Partition function of an Ising spin glass on a 2×6 square grid

Spins σ = ±1 on sites a to l have H = −ΣJσσ′ over 16 bonds.
J = 1: ab, ci, ek, fl
J = −1: ag, bc, bh, cd, de, dj, ef, gh, hi, ij, jk, kl
Bound ln Z at kT = 1.

Bounds are rounded outwards (lower ones down, upper ones up), and the gaps between them come from the printed numbers.

As a trial state, keep only the tree ag, bc, cd, de, ef, fl, gh, hi, ij, jk, kl. Correlations multiply along it, with t = tanh(1) = 0.7616, so the other bonds' J⟨σσ⟩ are: ab via ghijklfedc, t¹¹; bh via cdeflkji, −t⁹; ci via deflkj, t⁷; dj via eflk, −t⁵; ek via fl, t³. Gibbs–Bogoliubov adds (t³ − t⁵ + t⁷ − t⁹ + t¹¹)/T to 12 ln 2 + 11 ln cosh(1), so ln Z ≥ 13.387. Retuning the tree's correlations gives 13.564, with ef moving most, to −0.94.

If a random tree contains each bond with probability ρ, then H is the mean of tree models with couplings J/ρ, and convexity bounds ln Z from above. With the two trees
ag, bh, ci, de, dj, ef, ek, gh, hi, ij, kl
ab, ag, bc, cd, de, dj, ef, fl, gh, hi, jk
equally likely, ln Z ≤ 12 ln 2 + 5 ln cosh(2) + 6 ln cosh(1) ≤ 17.546. Over all 780 spanning trees, ρ is the effective resistance: 451/780 on ci, dj; 153/260 on bh, ek; 37/52 on cd, ij; 139/195 on bc, de, hi, jk; 571/780 on ab, ag, ef, fl, gh, kl. That gives 17.296.

Any n sites can hold Σρ ≤ n − 1, and within that limit the best ρ evens out |J|/ρ. The densest part is the whole graph, with Σ|J| = 16 for eleven tree bonds. So ln Z ≤ 12 ln 2 + 11 ln cosh(16/11) ≤ 17.278, whatever the signs.

Splitting Z by the relative signs of some spins merges them into one, which feels the sum of their fields. Each line bounds one branch's ln Z with its own best ρ, after any constant ΣJσσ′/T among the merged spins.
c = j: field −b − 2d − k; 11 ln 2 + ln cosh(2) + 4 ln cosh(3/2) + 3 ln cosh(4/3) + 2 ln cosh(1) ≤ 15.3611
c = −j: field −b + 2i + k; 11 ln 2 + ln cosh(2) + 4 ln cosh(3/2) + 3 ln cosh(4/3) + 2 ln cosh(1) ≤ 15.3611
c = j = e: field −b − 3d − f; 10 ln 2 + ln cosh(3) + 3 ln cosh(4/3) + 5 ln cosh(1) ≤ 13.532
c = j = −e: field −b − d + f − 2k; 10 ln 2 + ln cosh(2) + 2 ln cosh(3/2) + 3 ln cosh(4/3) + 3 ln cosh(1) ≤ 13.391
c = −j = e: field −b − d − f + 2i + 2k; 10 ln 2 + 2 ln cosh(2) + 6 ln cosh(3/2) + ln cosh(1) ≤ 15.148
c = −j = −e: field −b + d + f + 2i; 10 ln 2 + ln cosh(2) + 4 ln cosh(3/2) + 4 ln cosh(1) ≤ 13.414
c = j = e = h: field −2b − 3d − f − g − i; 9 ln 2 + ln cosh(3) + ln cosh(2) + 2 ln cosh(3/2) + 4 ln cosh(1) ≤ 13.319
c = j = e = −h: field −3d − f + g + i; 9 ln 2 + ln cosh(3) + 7 ln cosh(1) ≤ 11.585
c = j = −e = h: field −2b − d + f − g − i − 2k; 9 ln 2 + 2 ln cosh(2) + 4 ln cosh(3/2) + 2 ln cosh(1) ≤ 13.178
c = j = −e = −h: field −d + f + g + i − 2k; 9 ln 2 + ln cosh(2) + 2 ln cosh(3/2) + 5 ln cosh(1) ≤ 11.444
c = −j = e = h: field −2b − d − f − g + i + 2k; 9 ln 2 + 2 ln cosh(2) + 4 ln cosh(3/2) + 2 ln cosh(1) ≤ 13.178
c = −j = e = −h: field −d − f + g + 3i + 2k; 9 ln 2 + ln cosh(3) + ln cosh(2) + 2 ln cosh(3/2) + 4 ln cosh(1) ≤ 13.319
c = −j = −e = h: field −2b + d + f − g + i; 9 ln 2 + ln cosh(2) + 2 ln cosh(3/2) + 5 ln cosh(1) ≤ 11.444
c = −j = −e = −h: field d + f + g + 3i; 9 ln 2 + ln cosh(3) + 7 ln cosh(1) ≤ 11.585
The table sums Z over these branches and those of further splits, giving each its own retuned tree for the lower bound. The spins are picked greedily for the upper bound, in an untimed search. Gaps are relative to ln Z − 12 ln 2, which by enumeration is 5.921.
spins merged | ln Z ≥ | ln Z ≤ | gap | time
cj | 13.879 | 16.055 | 37% | 0.09 s
cje | 13.965 | 15.585 | 27% | 0.1 s
cjeh | 14.128 | 14.800 | 11% | 0.2 s
cjeha | 14.225 | 14.278 | 0.90% | 0.2 s
cjehal | 14.239 | 14.240 | 0.017% | 0.09 s

Of five rings of 4 bonds, abhg, bcih, cdji and dekj are frustrated. Enumeration gives the levels −12 (×2), −10 (×32), −8 (×116), −6 (×288), … and ln Z = 14.239. Bethe's choice ρ = 1 gives 15.258, which the bounds already show to be too high. At other temperatures, without branching, ln Z is bounded as follows.
T | tree ≥ | exact | reweighted ≤
4 | 8.66 | 8.80 | 9.03
2 | 9.69 | 10.11 | 11.01
1/2 | 24.78 | 24.97 | 32.73
1/4 | 48.69 | 48.70 | 64.70